Ising model on the stacked honeycomb lattice, with J₁, J₂, J₃′, J₄ and J₅

The infinite stacked honeycomb lattice consists of the integer points (x, y, z) with x − y not divisible by 3, with metric R² = x² + xy + y² + 2z². Each site has a spin σ = ±1, and H = Σ J σᵢσⱼ, counting each pair once, with couplings labelled by symmetry class.

class | R² | example | pairs per site
1 | 1 | (1,0,0) to (0,1,0) | 3/2
2 | 2 | (1,0,0) to (1,0,1) | 1
3′ | 3 | (2,0,0) to (0,1,0), Δz = 0 | 3
4 | 4 | (−1,0,0) to (1,0,0) | 3/2
5 | 5 | (0,1,0) to (2,0,1) | 6

Bound the ground-state energy per site, E₀, for (J₁, J₂, J₃′, J₄, J₅) = (12, 5, 5, 3, −2), (8, −6, 2, 1, 2), (3, −1, 1, 1, 1) and (−3, 1, 2, 1, −1).

With spatial averages C = ⟨σᵢσⱼ⟩, the energy per site is E = (3/2)J₁C₁ + J₂C₂ + 3J₃′C₃′ + (3/2)J₄C₄ + 6J₅C₅. An inequality that holds in every state of a small cluster can be averaged over all the cluster's symmetry images. That makes it a linear constraint on these moments in any configuration, periodic or not. Below, a, b, c, … are the values on a cluster's sites, in order, and brackets give the classes of their pairs. Each step adds a constraint that the last optimum violates, and minimizes E again. The steps were picked from a wider search, with the final certificate known.

For (12, 5, 5, 3, −2), E = 18C₁ + 5C₂ + 15C₃′ + (9/2)C₄ − 12C₅. Term by term, E ≥ −109/2 at the moments (C₁, C₂, C₃′, C₄, C₅) = (−1, −1, −1, −1, 1).
On the triangle a (1,0,0), b (2,0,0), c (0,1,0) [ab, ac in class 1; bc in 3′], ⟨(a+b+c)²⟩ = 3 + 4C₁ + 2C₃′ ≥ 1, as the sum is odd, so L₁ = 1 + 2C₁ + C₃′ ≥ 0. It was −2 at the last optimum; now linear programming gives E ≥ −73/2 at (0, −1, −1, −1, 1).
On the triangle a (0,1,0), b (1,2,0), c (2,0,1) [ab in 3′; ac, bc in 5], (a+b−c)² ≥ 1 gives L₂ = 1 + C₃′ − 2C₅ ≥ 0. It was −2; now E ≥ −49/2 at (−1, −1, 1, −1, 1).
On (2,0,0), (0,1,0), (0,1,1) [bc in 2; ab in 3′; ac in 5], (b+c−a)² ≥ 1 gives L₃ = 1 + C₂ − C₃′ − C₅ ≥ 0. It was −2, but (−1/3, −1, −1/3, −1, 1/3) still reaches −49/2.
On (−1,0,0), (1,0,0), (0,1,0) [bc in 1; ac in 3′; ab in 4], (a+b+c)² ≥ 1 gives L₄ = 1 + C₁ + C₃′ + C₄ ≥ 0. It was −2/3; now E ≥ −43/2 at (−1/3, −1, −1/3, −1/3, 1/3).
On a (1,0,0), b (2,0,0), c (0,1,0), d (2,1,0), e (0,2,0) [ab, ac, bd, ce in 1; ad, ae, bc, de in 3′; be, cd in 4], ⟨(a+b+c+d+e)²⟩ = 5 + 8C₁ + 8C₃′ + 4C₄ ≥ 1, so L₅ = 1 + 2C₁ + 2C₃′ + C₄ ≥ 0. It was −2/3; now E ≥ −37/2 at (−1/3, −1, −1/3, 1/3, 1/3).
The certificate is E + 37/2 = (9/2)L₁ + (9/2)L₂ + 3L₃ + (9/2)L₅ + 2(1 + C₂), in which no term is negative. From above, a search of periodic cells suggests σ = −1 only where 5x + y + 6z ≡ 1, 2, 4, 11 mod 12 (8-site cell). Per cell 8 of 12, 8 of 8, 16 of 24, 4 of 12 and 16 of 48 pairs are antiparallel, which matches the optimum, so E₀ = −37/2.
Relative to the ordering energy (a uniformly random configuration’s energy minus this one’s), 37/2, the gap went 195%, 97%, 32%, 32%, 16%, 0, and dropping one constraint reopens it to 19% (L₁), 49% (L₂), 32% (L₃) or 16% (L₅). For general couplings the multipliers are (3J₁ − 6J₄)/4 on L₁, (4J₃′ − J₁ − 2J₄ − 8J₅)/4 on L₂, (J₁ − 4J₃′ + 2J₄ − 4J₅)/2 on L₃, 3J₄/2 on L₅ and (2J₂ + 4J₃′ + 4J₅ − J₁ − 2J₄)/2 on (1 + C₂). Varying J₃′ alone, the proof holds for 4 ≤ J₃′ ≤ 13/2. Below 4 the structure is beaten by σ = −1 only where x − y ≡ 1 mod 3 (2-site cell), with moments (−1, 1, 1, −1, 1).

For (8, −6, 2, 1, 2), E = 12C₁ − 6C₂ + 6C₃′ + (3/2)C₄ + 12C₅. With L₁ to L₅, E ≥ −51/2 at (−1, 1, 1, −1, −1).
On the sites of L₃, (a−b+c)² ≥ 1 gives L₆ = 1 − C₂ − C₃′ + C₅ ≥ 0. It was −2; now E ≥ −45/2 at (0, 1, −1, 1, −1).
On the sites of L₂, (a+b+c)² ≥ 1 gives L₇ = 1 + C₃′ + 2C₅ ≥ 0. It was −2; now E ≥ −31/2 at (−1/3, 1, −1/3, 1/3, −1/3).
The certificate is E + 31/2 = (9/2)L₁ + (3/2)L₅ + 5L₆ + (7/2)L₇ + (1 − C₂). Take σ = −1 only where 4x − y ≡ 1, 2, 4, 11 mod 12 (8-site cell). Per cell 8 of 12, 0 of 8, 16 of 24, 4 of 12 and 32 of 48 pairs are antiparallel, which matches the optimum, so E₀ = −31/2.
Relative to the ordering energy, 31/2, the gap went 65%, 45%, 0, and dropping one constraint reopens it to 26% (L₁), 6.5% (L₅), 65% (L₆) or 45% (L₇). The simpler choice of σ = −1 only where x + y ≡ 0 mod 2 (4-site cell) has moments (−1/3, 1, −1/3, 1, −1/3), so the certificate's nonzero term is L₅ = 2/3, and it lies (3/2)·(2/3) = 1 above the lower bound.

For (3, −1, 1, 1, 1), E = (9/2)C₁ − C₂ + 3C₃′ + (3/2)C₄ + 6C₅. With L₁ to L₇, E ≥ −8 at (−1, −1, 1, −1, −1).
The certificate is E + 8 = (3/4)L₁ + (3/2)L₅ + L₆ + (1/4)L₇ + (9/2)(1 + C₅). Take σ = −1 only where 2x − 2y + 3z ≡ 1, 2 mod 6 (4-site cell). Per cell 6 of 6, 4 of 4, 0 of 12, 6 of 6 and 24 of 24 pairs are antiparallel, which matches the optimum, so E₀ = −8.
Relative to the ordering energy, 8, dropping one constraint reopens the gap to 25% (L₆) or 6.3% (L₇). Dropping just L₁ or L₅ costs nothing. As C₁ = −1 + (1/2)L₁ − (1/2)L₇ + (1 + C₅), and C₁ ≥ −1 always, any configuration within ε of E₀ has −1 ≤ C₁ ≤ −1 + (2/3)ε.

For (−3, 1, 2, 1, −1), E = −(9/2)C₁ + C₂ + 6C₃′ + (3/2)C₄ − 6C₅. With L₁ to L₇, E ≥ −13 at (1, −1, −1, −1, 0).
On the sites of L₁, (b+c−a)² ≥ 1 gives L₈ = 1 − 2C₁ + C₃′ ≥ 0. It was −2; now E ≥ −8 at (1/3, −1, −1/3, −1, 1/3).
The certificate is E + 8 = 3L₂ + (1/4)L₅ + (5/2)L₈ + (1 + C₂) + (5/4)(1 + C₄). Take σ = −1 only where x − y + 3z ≡ 1, 2 mod 6 (4-site cell). Per cell 2 of 6, 4 of 4, 8 of 12, 6 of 6 and 8 of 24 pairs are antiparallel, which matches the optimum, so E₀ = −8.
Relative to the ordering energy, 8, the gap went 63%, 0, and dropping one constraint reopens it to 44% (L₂) or 63% (L₈). Dropping just L₅ costs nothing. The simpler choice of σ = +1 everywhere has moments (1, 1, 1, 1, 1), so the certificate's nonzero terms are L₅ = 6, 1 + C₂ = 2 and 1 + C₄ = 2, and it lies (1/4)·6 + 2 + (5/4)·2 = 6 above the lower bound.

The searches whose results were kept took 1 s.